Randomly cut springs in a harmonic two-sublattice honeycomb lattice: the zero-point energy

Atoms of mass 1 (A) and 4 (B) on the infinite two-sublattice honeycomb lattice (every bond joins an A to a B) have one displacement x each. An A site (1/2 of all) has 3 neighbours, and a B site has 3 neighbours. A bond costs ½K(x_i − x_j)², with K = 1, and each site has a tether x². Independently, with probability 3/4, each bond is removed.
Bound the quantum ground-state energy per atom, e, with ħ = 1.

Bounds and ranges, including those in percent, are rounded outwards (lower ends down, upper ends up). Gaps and other percentages come from the printed bounds.

Let ξ = 1 or 0 be the factor on a bond's stiffness, so that ξ_k = ⟨ξᵏ⟩ = 1/4 for every k ≥ 1. With D the force-constant matrix in mass-weighted coordinates, e = ½ tr √D per atom. This is 0.826554 to 0.826555 if every ξ = 1, and 0.530330 to 0.530331 if every ξ = 0. It is jointly concave in the ξ's and, as a trace norm, jointly convex in their square roots. By Jensen's inequality, the uniform crystal with ξ = 1/4 gives e ≤ 0.6202, and that with ξ = 1/16 = ⟨√ξ⟩² gives e ≥ 0.5544. Raising one ξ lowers D^(−1/2), and with it the slope of e in any other, so e is also concave in the probability. Two pure domains thus give e ≥ 1/4 × 0.826554 + 3/4 × 0.530330 ≥ 0.6043.

At most μ₀ = 1 mode per atom can have ω > 0. The moments μ_k = tr Dᵏ per atom are sums over closed walks on the springs. Staying on one has the weight K(1/m_i + 1/m_j), and stepping to another at the same atom ±K/m (a tether is a spring with one end fixed). Using one bond j times brings a factor ξ_j:
μ₁ = 5/4 + (15/8)ξ₁ = 55/32
μ₂ = 17/8 + (51/8)ξ₁ + (75/32)ξ₂ + (51/16)ξ₁² = 1153/256
μ₃ = 65/16 + (585/32)ξ₁ + (765/64)ξ₂ + (585/32)ξ₁² + (375/128)ξ₃ + (765/64)ξ₁ξ₂ + (195/64)ξ₁³ = 58535/4096
μ₄ = 257/32 + (771/16)ξ₁ + (2817/64)ξ₂ + (2313/32)ξ₁² + (1275/64)ξ₃ + (2817/32)ξ₁ξ₂ + (771/32)ξ₁³ + (1875/512)ξ₄ + (1275/64)ξ₁ξ₃ + (3321/256)ξ₂² + (2913/128)ξ₁²ξ₂ = 407843/8192

Now 2e sums ω over the modes, and μ_k sums ω²ᵏ. By Hölder's inequality, e ≤ ½√(μ₀μ₁) ≤ 0.6556 and e ≥ ½√(μ₁³/μ₂) ≥ 0.5308. Polynomials that are nonnegative for ω ≥ 0 and have no odd power beyond ω, summed over the modes, do better:
(ω − 1)²(ω − 2)²(ω² + 6ω + 11) = ω⁶ − 12ω⁴ + 75ω² − 108ω + 44 ≥ 0, so 216e ≤ 44μ₀ + 75μ₁ − 12μ₂ + μ₃, or e ≤ 0.6165.
ω(ω − 1)²(ω − 2)²(11ω³ + 66ω² + 139ω + 108) = 11ω⁸ − 114ω⁶ + 411ω⁴ − 740ω² + 432ω ≥ 0, so 864e ≥ 740μ₁ − 411μ₂ + 114μ₃ − 11μ₄, or e ≥ 0.5813.

Such polynomials with n double roots need the moments up to μ_2n, and the best roots are Gauss nodes. The moments are exact, from an expansion in the fluctuations of ξ with the listed number of terms.
n | μ_2n/μ_(2n−1) | terms | e ≥ | e ≤ | gap/upper bound | seconds from n − 1 to n
2 | 3.48 | 122 | 0.5868 | 0.6152 | 4.6% | 0.003
3 | 3.89 | 646 | 0.6057 | 0.6117 | 0.98% | 0.007
4 | 4.20 | 3214 | 0.61013 | 0.61122 | 0.18% | 0.02
5 | 4.44 | 15562 | 0.61084 | 0.61116 | 0.052% | 0.08
6 | 4.64 | 73696 | 0.611107 | 0.611128 | 0.0034% | 0.4
7 | 4.79 | 342952 | 0.611121 | 0.611128 | 0.0011% | 2
In all, 0.611121 ≤ e ≤ 0.611128.

The random mixture lies 1.114% to 1.116% above two pure domains. At other probabilities, with n = 7:
probability | μ₁ | μ₂ | e ≥ | e ≤ | excess over domains
0.1 | 2.9375 | 12.55375 | 0.800023 | 0.800026 | 0.387% to 0.389%
0.25 | 2.65625 | 10.457 | 0.759014 | 0.759021 | 0.865% to 0.867%
0.5 | 2.1875 | 7.28125 | 0.687283 | 0.687296 | 1.302% to 1.306%
0.9 | 1.4375 | 3.02875 | 0.563212 | 0.563215 | 0.581% to 0.583%